Exactly solvable pieces for the spin-1 Heisenberg model on a bond-depleted square lattice, J = (−1, 2/3, 1/4, 3/4)

Spins 1 sit on an infinite square lattice with 1/8 of its bonds removed. Its 2D cell has four sites (A1, A2, B, C), and A1(1,0) is A1 shifted by (1,0) cells. Each cell's seven bonds form four symmetry classes:
class 1, J₁ = −1: A1–A1(1,0), A2–A2(1,0) (making chains)
class 2, J₂ = 2/3: B–B(1,0) (making chains)
class 3, J₃ = 1/4: A1–C, A2–C(0,1) (making three-site paths)
class 4, J₄ = 3/4: A1–B, A2–B (making three-site paths)
H = Σ J Sᵢ·Sⱼ counts each bond once, with ħ = 1. Bound the ground-state energy per site, e.

Decimal bounds are rounded outwards (lower ones down, upper ones up). Gaps and percentages come from the printed numbers.

Let cₖ be the mean of ⟨S·S⟩ over class k. The classes have 1/2, 1/4, 1/2 and 1/2 bonds per site, so e = −(1/2)c₁ + (1/6)c₂ + (1/8)c₃ + (3/8)c₄. An operator inequality on a small piece, averaged over its symmetry copies, constrains c₁, c₂, c₃ and c₄ in any state. Minimizing e under such constraints gives a lower bound. A piece's sites are numbered as listed, and a sum of spins shares its letter with its quantum number.

Single bonds allow −2 ≤ c₁, c₂, c₃, c₄ ≤ 1, so e ≥ −11/6, with the optimum c = (1, −2, −2, −2).

Stars.
(a) On the two-arm star {A1, B, C}, K = S₂+S₃ and T = S₁+K give S₁·K = (1/2)T(T+1) − (1/2)K(K+1) − 1, with minimum −3 at (K, T) = (2, 1) (next −2 at (1, 0), then −1 at (1, 1) and (2, 2)). Its bonds 1–3 (class 3) and 1–2 (class 4) give c₃ + c₄ ≥ −3, which the last optimum's −4 violates.
(b) The two-arm star {C, A1, A2(0,−1)} has the levels of (a). Its two bonds of class 3 give 2c₃ ≥ −3, which the last optimum's −4 violates.
(c) On the three-arm star {B, A1, A2, B(1,0)}, K = S₂+S₃+S₄ and T = S₁+K give S₁·K = (1/2)T(T+1) − (1/2)K(K+1) − 1, with minimum −4 at (K, T) = (3, 2) (next −3 at (2, 1), then −2 at (1, 0)). Its bonds 1–4 (class 2) and 1–2, 1–3 (class 4) give c₂ + 2c₄ ≥ −4, which the last optimum's −6 violates.
By c₁ ≤ 1, (a), (b) and (c), e = (1/2)(−c₁) + (1/24)(c₃ + c₄) + (1/24)(2c₃) + (1/6)(c₂ + 2c₄) ≥ −1/2 − 1/8 − 1/8 − 2/3 = −17/12, now at c = (1, −1, −3/2, −3/2).

Complete multipartite pieces gain nothing, as c = (1, −1, −3/2, −3/2) still satisfies the one inequality kept for these pieces: c₁ + c₂ + 2c₄ ≥ −6, from equal weights on the square {A1, B(1,0), B, A1(1,0)} (opposite corners first).

Trial states give upper bounds.
Put B and C down and A1 and A2 up in every cell. Then 0 of 2, 0 of 1, 2 of 2 and 2 of 2 bonds are antiparallel, so c = (1, 1, −1, −1) and e ≤ −5/6 < −0.8333.
On each antiparallel bond of class 4, with i up and j down, now apply exp(−2iθ SˣᵢSʸⱼ), and write s = sin θ, u = cos θ. These gates commute, and a partner of spin S shortens a site's mean spin by u^(2S). Summing 2S over a site's partners gives m = 2 (A1, A2), 4 (B) and 0 (C). With g = uᵐ⁻¹, a gated bond's ⟨S·S⟩ is multiplied by gᵢgⱼ + s(gᵢ + gⱼ), and any other's by u^(2S) for each partner that its ends don't share:
  c₁ = u⁴
  c₂ = u⁸
  c₃ = −u²
  c₄ = −u⁴ − su − su³
At s = 0.25, c ≈ (225/256, 0.7725, −0.9375, −1.3479) and e ≤ −0.9333.

Each row keeps the pieces above it, except in the last column. Gaps run from the exact fractions above to the −0.9333 of the gated state, relative to its magnitude.
pieces added | inequalities kept for these pieces (the strongest for each left side) | e ≥ | gap | e ≥ from these and single bonds
single bonds | 8 | −1.8334 | 96% | −1.8334
stars | 14 | −1.4167 | 52% | −1.4167
complete multipartite pieces | 1 | −1.4167 | 52% | −1.8334
Of the inequalities kept in all rows together, eleven aren't printed above, as no bound in the table needs them.

So −1.4167 ≤ e ≤ −0.9333. The gated state leaves slack 0.1211 in c₁ ≤ 1, 0.7146 in (a), 1.1250 in (b) and 2.0767 in (c). Multiplied by 1/2, 1/24, 1/24 and 1/6, that is 12.5%, 6.2%, 9.7% and 71.6% of the gap of 0.4834. With e ≤ −0.9333, single bonds and the lettered inequalities force c₁ ≥ 0.033; c₃ ≥ −1.500; c₄ ≤ 0.234.